Quantum free energy of a uniaxial quartic trap at T = 1

With ħ and Boltzmann's constant 1, H = (p_x² + p_y² + p_z²)/2 + V on the whole of space, and V = (9/2)x² + (9/2)y² − z² + (1/2)(x² + y² + z²)². Bound F = −T ln Z, where Z = tr e^(−H/T).

Bounds are rounded outwards (lower ones down, upper ones up), and the gaps between them come from the printed numbers, unless stated otherwise.

Expanded, V = (1/2)x⁴ + x²y² + x²z² + (1/2)y⁴ + y²z² + (1/2)z⁴ + (9/2)x² + (9/2)y² − z².

Take a Gaussian state centred at 0 with covariances [1/6, 0, 0; 0, 1/6, 0; 0, 0, 7/12] in position and [7/4, 0, 0; 0, 7/4, 0; 0, 0, 5/4] in momentum. By Wick, ⟨x⁴⟩ = 1/12, ⟨x²y²⟩ = 1/36, ⟨x²z²⟩ = 7/72, ⟨y⁴⟩ = 1/12, ⟨y²z²⟩ = 7/72, ⟨z⁴⟩ = 49/48, ⟨x²⟩ = 1/6, ⟨y²⟩ = 1/6 and ⟨z²⟩ = 7/12, so ⟨H⟩ = 19/8 + 1/24 + 1/36 + 7/72 + 1/24 + 7/72 + 49/96 + 3/4 + 3/4 − 7/12 = 1183/288. The covariances' product has eigenvalues (n + ½)² = 7/24, 7/24, 35/48, and those Bose occupations give the entropy S = Σ[(n + 1)ln(n + 1) − n ln n] ≈ 1.1173. Any state has ⟨H⟩ − TS ≥ F (Gibbs–Bogoliubov), so F ≤ 2.9904.

Oscillator states |n,m,l⟩ of frequencies 7/2, 7/2 and 3/2 have ⟨H⟩ = (3/49)n² + (4/49)nm + (4/21)nl + (3/49)m² + (4/21)ml + (1/3)l² + (1901/588)n + (1901/588)m + (17/28)l + 1341/392, whose lowest values are 3.421, 4.361, 5.969, 6.715, 6.715, 7.846, 7.846. By Peierls's inequality their Boltzmann factors sum to at most Z, so all those with n, m, l ≤ 9 together give F ≤ 2.9606.

From below, V = 6x² + 6y² + (1/2)z² − 9/8 + P with P = (1/2)(x² + y² + z² − 3/2)² ≥ 0. Dropping P lowers every level, and leaves a harmonic well with floor −9/8 and ω² = 1, 12, 12. The floor plus Σ T ln(2 sinh(ω/2T)), about −1.12500 + 0.04132 + 1.70025 + 1.70025, gives F ≥ 2.3168.

Another split, picked for its gap in a larger basis, is V = (19/2)x² + (19/2)y² + 4z² − 25/2 + P with P = (1/2)(x² + y² + z² − 5)². Now keep P, and let Π project on the harmonic well's states of few quanta. The levels of ΠHΠ bound F from above. Replacing P by the smaller PΠ(ΠPΠ)⁻¹ΠP (Bazley–Fox) bounds it from below, and changes only finitely many harmonic levels, so the rest sum exactly. Gaps are relative to the estimated mean energy above V's minimum, Δ ≈ 4.50.
quanta | states | F ≥ | F ≤ | gap/Δ | time
1 | 4 | −1.693 | 3.594 | 117% | 0.01 s
2 | 10 | 0.756 | 3.190 | 54% | 0.01 s
3 | 20 | 2.356 | 3.015 | 15% | 0.02 s
4 | 35 | 2.806 | 2.927 | 2.7% | 0.03 s
6 | 84 | 2.8800 | 2.8830 | 0.067% | 0.1 s
8 | 165 | 2.88096 | 2.88121 | 0.0056% | 0.3 s
11 | 364 | 2.8809888 | 2.8809944 | 0.00012% | 1 s
14 | 680 | 2.8809895 | 2.8809900 | 1.1×10⁻⁵% | 4 s
With 84 states the first levels lie in [3.3366, 3.3367], [4.299, 4.303], [5.894, 5.896], [6.667, 6.670], [6.667, 6.670], [7.70, 7.80], [7.7966, 7.7975]. With the first split, 84 states would leave an unrounded gap of 0.66% of Δ. That split's harmonic bound beats the first row's lower bound.

These are the bounds on F over a range of temperatures, with each simple method's parameters chosen anew.
T | harmonic: F ≥ | 680 states | Gaussian: F ≤ | Peierls: F ≤
2 | 0.293 | [1.110, 1.111] | 1.301 | 1.237
1 | 2.316 | [2.880, 2.881] | 2.991 | 2.961
1/2 | 2.825 | [3.264, 3.265] | 3.326 | 3.321
1/4 | 2.951 | [3.331, 3.332] | 3.374 | 3.373